Weighted clusters for the spin-1/2 J–Q model on the bilayer maple-leaf lattice, J = (1, 1, 1, 1), Q = 0.5

Spins 1/2 sit on the infinite bilayer maple-leaf lattice. Its 2D cell has twelve sites (A1 to A12), and A10(0,−1) is A10 shifted by (0,−1) cells. Each cell's 36 bonds form four symmetry classes:
class 1, J₁ = 1: A1–A2, A1–A4, A2–A4, A3–A5, A3–A10, A5–A10, A6–A9, A6–A12, A7–A8, A7–A11, A8–A11, A9–A12 (in a layer, making triangles)
class 2, J₂ = 1: A1–A10(0,−1), A2–A5(1,0), A3–A4, A6–A11, A7–A9(−1,0), A8–A12(0,1) (in a layer, making dimers)
class 3, J₃ = 1: A1–A3(0,−1), A1–A5(1,0), A2–A3, A2–A10(1,0), A4–A5, A4–A10(0,−1), A6–A7, A6–A8(0,−1), A7–A12(−1,0), A8–A9(−1,0), A9–A11, A11–A12(0,1) (in a layer, making hexagons)
class 4, J₄ = 1: A1–A12, A2–A9, A3–A11, A4–A6, A5–A7, A8–A10 (rungs, making dimers)
H = Σ J Sᵢ·Sⱼ − Q Σ R counts each bond once, with Q = 0.5 and ħ = 1. Each cell has a term R on the rings A1–A3(0,−1)–A11(0,−1)–A12, A1–A5(1,0)–A7(1,0)–A12, A2–A3–A11–A9, A2–A9–A8(1,0)–A10(1,0), A4–A5–A7–A6 and A4–A6–A8(0,−1)–A10(0,−1). On a ring 1–2–3–4, R = Π₁₂Π₃₄ + Π₁₄Π₂₃, with the singlet projector Πᵢⱼ = 1/4 − Sᵢ·Sⱼ. Bound the ground-state energy per site, e.

Bounds are rounded outwards (lower ones down, upper ones up). Unless stated otherwise, gaps and percentages come from the printed numbers.

Let c₁, c₂, c₃, c₄ be the means of ⟨S·S⟩ over each class and r that of ⟨R⟩ over the rings. Then e = c₁ + 0.5 c₂ + c₃ + 0.5 c₄ − 0.25 r. One bond has S·S = −3/4, 1/4 at total spin 0, 1, with levels −0.75, 0.25. R lies between 0 and 3/2. Term by term, e ≥ −(7/2) × 0.75 = −2.6250.

Any state bounds e from above. These repeat a unit along the given cell vectors, perhaps with commuting or disjoint gates on top, so that interval arithmetic can evaluate them on the infinite lattice.
optimized unit | repeated by | e ≤
24 unentangled spins | (1,2) (1,0) | −0.5471
one 12-site cluster | (1,0) (0,1) | −0.8334
one 16-site and one 8-site cluster joined by four 4-site gates | (1,2) (1,0) | −0.8471

For Anderson's cluster bound, spread one cell's total couplings, 12 for c₁, 6 for c₂, 12 for c₃, 6 for c₄ and −3 for r, over the matching terms in a cluster, to make an operator W. Averaged over its symmetry copies, ⟨W⟩ = 12e in the ground state, so e ≥ λ/12 for its lowest eigenvalue λ. The weights can be tuned, and other terms added with weights that cancel over equivalent places, since neither changes that average. These are six of 43 clusters tried with tuned weights, each the best trade-off of bound and simplicity in its size range, except IV, picked as a weaker contrast:
I, A1 with five of its six neighbours and one further site: A1, A5(1,0), A2, A4, A10(0,−1), A12, A7(1,0)
II, A1 with its six neighbours and two further sites: A1, A5(1,0), A2, A4, A10(0,−1), A3(0,−1), A12, A7(1,0), A11(0,−1)
III, A1 with its six neighbours and four further sites: A1, A5(1,0), A2, A4, A10(0,−1), A3(0,−1), A12, A7(1,0), A9, A6, A11(0,−1)
IV, a class-1 triangle with six of its nine neighbours and three further sites: A1, A2, A4, A3, A5(1,0), A10(0,−1), A6, A9, A12, A11, A7(1,0), A8(0,−1)
V, A1 with its six neighbours and six further sites: A1, A5(1,0), A2, A4, A10(0,−1), A3(0,−1), A12, A7(1,0), A9, A6, A8(0,−1), A11(0,−1), A2(0,−1)
VI, a square with its twelve neighbours: A1, A12, A8(0,−1), A10(0,−1), A4, A6, A3(0,−1), A11(0,−1), A2, A9, A5(0,−1), A7(0,−1), A5(1,0), A7(1,0), A2(−1,−1), A9(−1,−1)

The table has certified lower bounds on e, with the number of free weights in brackets. The gap is from a row's best bound to the best trial state's energy, relative to 0.8159, that state's depth below the infinite-temperature energy −0.03125.
cluster | sites | bonds by class | equal weights | tuned weights | added pair terms | added four-site terms | gap | seconds
I | 7 | 3+2+3+2 | −1.3149 | −1.1991 (6) | −1.1979 (10) | −1.1976 (13) | 43% | 0.1
II | 9 | 4+2+5+3 | −1.1657 | −0.9878 (11) | −0.9852 (20) | −0.9830 (56) | 17% | 1
III | 11 | 7+3+5+5 | −1.1412 | −0.9840 (17) | −0.9774 (39) | not run | 16% | 2
IV | 12 | 6+6+6+6 | −1.1987 | −1.1891 (1) | none free | none free | 42% | 0.3
V | 13 | 8+4+7+6 | −1.0890 | −0.9735 (23) | −0.9672 (57) | not run | 15% | 13
VI | 16 | 12+6+8+8 | −1.0846 | −0.9681 (8) | −0.9605 (14) | not run | 14% | 21
On VI, tuned weights close 49% of the gap from −1.0846 and added pair terms 3.2%. The 11 sites of III beat the 12 of IV by 0.2117.

Number the sites of VI from 1 to 16. Each row's terms share its weight evenly.
for | terms | equal weight | mean in a ground state of that W | tuned weight
c₁ | 1–5, 2–6, 3–8, 4–7 | 4 | −0.103 | 5.84
c₁ | 1–9, 2–10, 3–12, 4–11 | 4 | 0.048 | 5.06
c₁ | 5–9, 6–10, 7–11, 8–12 | 4 | −0.310 | 1.1
c₂ | 1–4, 2–3 | 2 | 0.028 | 4.37
c₂ | 9–13, 10–14, 11–15, 12–16 | 4 | −0.219 | 1.63
c₃ | 1–7, 2–8, 3–6, 4–5 | 6 | −0.375 | 6.03
c₃ | 1–13, 2–14, 3–16, 4–15 | 6 | −0.395 | 5.97
c₄ | 1–2, 3–4 | 1.5 | −0.389 | 8.07
c₄ | 5–6, 7–8 | 1.5 | −0.443 | −0.6
c₄ | 9–10, 11–12 | 1.5 | −0.564 | −0.06
c₄ | 13–14, 15–16 | 1.5 | −0.481 | −1.41
r | 1–7–8–2, 5–6–3–4 | −1.5 | 1.059 | −1.87
r | 1–13–14–2, 15–16–3–4 | −1.5 | 1.144 | −1.13
Equal weights let c₁ be −0.310 on 5–9 but 0.048 on the equivalent 1–9. Tuning gives these two terms the weights 0.28 and 1.3, and both means become −0.116 in a mixture of the tuned W's lowest states. For total Sᶻ = 0, 1, 2, 3, 4, W's lowest levels are −11.6170, −11.5599, −11.4507, −11.1186, −10.6543, and no other sector goes below the least of them. With these rounded weights, interval Cholesky factorization proves W ≥ −11.6170, so e ≥ −0.9681.

That optimum still tells apart operators that the lattice makes equivalent. Added terms equalize the sets (a), (b) and (c) in turn, each the best of up to four tried, using three of the six further free weights.
set | added terms | mean just before its turn | weight
(a) | S·S on 1–12, 2–11, 3–9, 4–10 | −0.086 | 1
(a) | S·S on 5–14, 6–13, 7–16, 8–15 | −0.175 | −1
(b) | S·S on 1–3, 2–4 | 0.027 | 1.7
(b) | S·S on 9–14, 10–13, 11–16, 12–15 | −0.018 | −1.7
(c) | S·S on 1–8, 2–7, 3–5, 4–6 | 0.210 | 5.6
(c) | S·S on 1–14, 2–13, 3–15, 4–16 | 0.203 | −5.6
The 13 earlier weights are now 5.6, 5.8, 0.6, 4.8, 1.2, 6.9, 5.1, 9.1, −1.5, −0.2, −1.4, −2.3, −0.7. With this rounding, W ≥ −11.5518, so e ≥ −0.9627, a gain of 0.0054. With unrounded weights, the three steps bring 46%, 23% and 31% of the gain. The table's −0.9605 comes from a separate certificate, with all 14 free weights tuned to seven decimals.

The best lower bound is the table's entry for VI with added pair terms, whose certificate isn't printed. So −0.9605 ≤ e ≤ −0.8471, which is 0.3000 to 0.4134 below the unentangled state's −0.5471. Diagonalizing 12 sites with periods (1,0) (0,1) gives an uncertified −0.8566.
uncertified mean | optimum of cluster VI | best trial state | difference × coefficient in e
c₁ | −0.1079 | −0.0830 | 0.0249
c₂ | −0.0324 | −0.0387 | −0.0032
c₃ | −0.2956 | −0.1768 | 0.1188
c₄ | −0.5271 | −0.5885 | −0.0307
r | 1.1088 | 1.0954 | 0.0034
The last column adds up to 0.1132, which differs from cluster VI's gap of 0.1134 owing to rounding.

Retuning cluster V, without added terms, at other values of Q gives these bounds, beside some of its uncertified means:
Q | e ≥ | r
−0.1 | −0.6831 | 0.78
0.1 | −0.7690 | 0.93
0.3 | −0.8671 | 1.03
0.7 | −1.0854 | 1.14
0.9 | −1.2012 | 1.17
1.3 | −1.4405 | 1.22
Used as a trial state at another Q, the original ground state has energy e + (−0.5 r)(Q − 0.5), which can't be below that row's bound. Since e ≤ −0.8471, Q = 1.3 gives r ≤ (−1.4405 + 0.8471)/(−0.4) ≤ 1.484 and Q = −0.1 gives r ≥ (−0.6831 + 0.8471)/0.3 ≥ 0.546.